Free energy of the Ising antiferromagnet on the square lattice with second neighbours

The infinite square lattice with second neighbours has a site at each integer (x,y). Sites that differ by (1,0) or (0,1) share a bond of type 1, and those that differ by (1,−1) or (1,1) share a bond of type 2. Each site has a spin + or −, and δᵢⱼ is 1 for equal spins and 0 otherwise. The Boltzmann weight has a factor (1/2)^δᵢⱼ for each bond of type 1 and (2/3)^δᵢⱼ for each bond of type 2. Up to a shift of the energy's zero, that is H = −ΣJσᵢσⱼ with βJ₁ = −0.347 and βJ₂ = −0.203. Bound κ = lim Z^(1/N), where Z sums these weights on a rectangle of N sites with free boundaries. The free energy per site is −kT ln κ.

Bounds are rounded outwards (lower ones down, upper ones up). Gaps and percentages come from the printed numbers.

Let λₙ and μₙ be the growth factors of Z per row on an open strip and on a cylinder, with rows of n sites. Building Z column by column instead uses a matrix S that is symmetric, because the weights are mirror symmetric. Rayleigh's principle for S, with half of a strip as trial vector, gives κ^(n−m) ≥ λₙ/λₘ for odd m < n, and tr Sⁿ gives κⁿ ≤ μₙ for even n (Calkin–Wilf).

Each growth factor is the top eigenvalue of a transfer matrix T. Rows equivalent under spatial symmetry or exchanging + with − form one class. Entry (i, j) sums the weights of all rows of class j that can follow one of class i.

Strip of 1, on + alone: λ₁ = 3/2.
Strip of 2, on ++, +−: 36T = [20 24; 12 25], so λ₂ = (45 + √1177)/72 ≈ 1.1015.
Cylinder of 2, joined both ways round, on ++, +−: 324T = [85 144; 36 145], so μ₂ = 193/324 ≈ 0.59568.
Strip of 3, on +++, ++−, +−+: 648T = [166 264 216; 66 270 204; 54 204 209] maps (51, 41, 35) to (26850, 21576, 18433), so 21576/41 ≤ 648λ₃ ≤ 18433/35. Numerically, λ₃ ≈ 0.81239.
Cylinder of 3, on +++, ++−: 5832T = [737 2376; 198 1962], so μ₃ = (2699 + √3382417)/11664 ≈ 0.38907.
Strip of 4, on ++++, +++−, ++−+, ++−−, +−+−, +−−+: 11664T = [1466 2040 2880 432 1728 936; 510 1800 2028 720 1800 1080; 360 1014 2250 540 1740 900; 216 1440 2160 1332 1872 864; 216 900 1740 468 1753 864; 234 1080 1800 432 1728 1314] maps (43, 35, 29, 34, 25, 28) to (302054, 243462, 203280, 238608, 175177, 194742), so 194742/28 ≤ 11664λ₄ ≤ 302054/43. Numerically, λ₄ ≈ 0.59954.
Cylinder of 4, on ++++, +++−, ++−−, +−+−: 104976T = [6577 24480 5184 10368; 1530 15084 6480 10440; 648 12960 8100 10368; 648 10440 5184 10657] maps (48, 32, 30, 25) to (1513776, 1011528, 948024, 787129), so 787129/25 ≤ 104976μ₄ ≤ 1011528/32. Numerically, μ₄ ≈ 0.30072.

Each eigenvalue lies between a Rayleigh quotient and the largest ratio (Tv)ᵢ/vᵢ of a positive vector (Collatz–Wielandt), and what follows uses those enclosures unrounded, or the exact values. The table skips some odd n, takes the best m, and gives the least gap so far in ln κ over the estimated entropy, Δ ≈ 0.628 per site.
n | m | κ ≥ | κ ≤ | gap/Δ | time
2 | 1 | 0.7343 | 0.7719 | 8.0% | <0.01 s
3 | 1 | 0.7359 | – | 7.6% | <0.01 s
4 | 3 | 0.7379 | 0.7406 | 0.58% | <0.01 s
5 | 3 | 0.7380 | – | 0.56% | <0.01 s
6 | 5 | 0.73808 | 0.73836 | 0.060% | <0.01 s
8 | 7 | 0.738084 | 0.738120 | 0.0078% | <0.01 s
10 | 9 | 0.7380843 | 0.7380893 | 0.0011% | 0.01 s
12 | 11 | 0.73808430 | 0.73808506 | 0.00016% | 0.04 s
14 | 13 | 0.73808430 | 0.73808443 | 2.8×10⁻⁵% | 0.2 s
16 | 15 | 0.738084305 | 0.738084325 | 4.3×10⁻⁶% | 0.8 s

Parity matters here: μ₃^(1/3) = 0.7300 is below κ. In ln κ, the row n = 4 lies 0.040% of Δ below the best lower bound and 0.54% above the best upper one, whereas the naive λ₄^(1/4) = 0.8799 lies 28% above the upper.

Altogether −0.303697227 ≤ ln κ ≤ −0.303697199. Averaging each interaction independently, like Pauling, gives κ ≈ 2 × (3/4)² × 25/36 = 0.78125, whose logarithm lies 9.1% of Δ above the upper bound.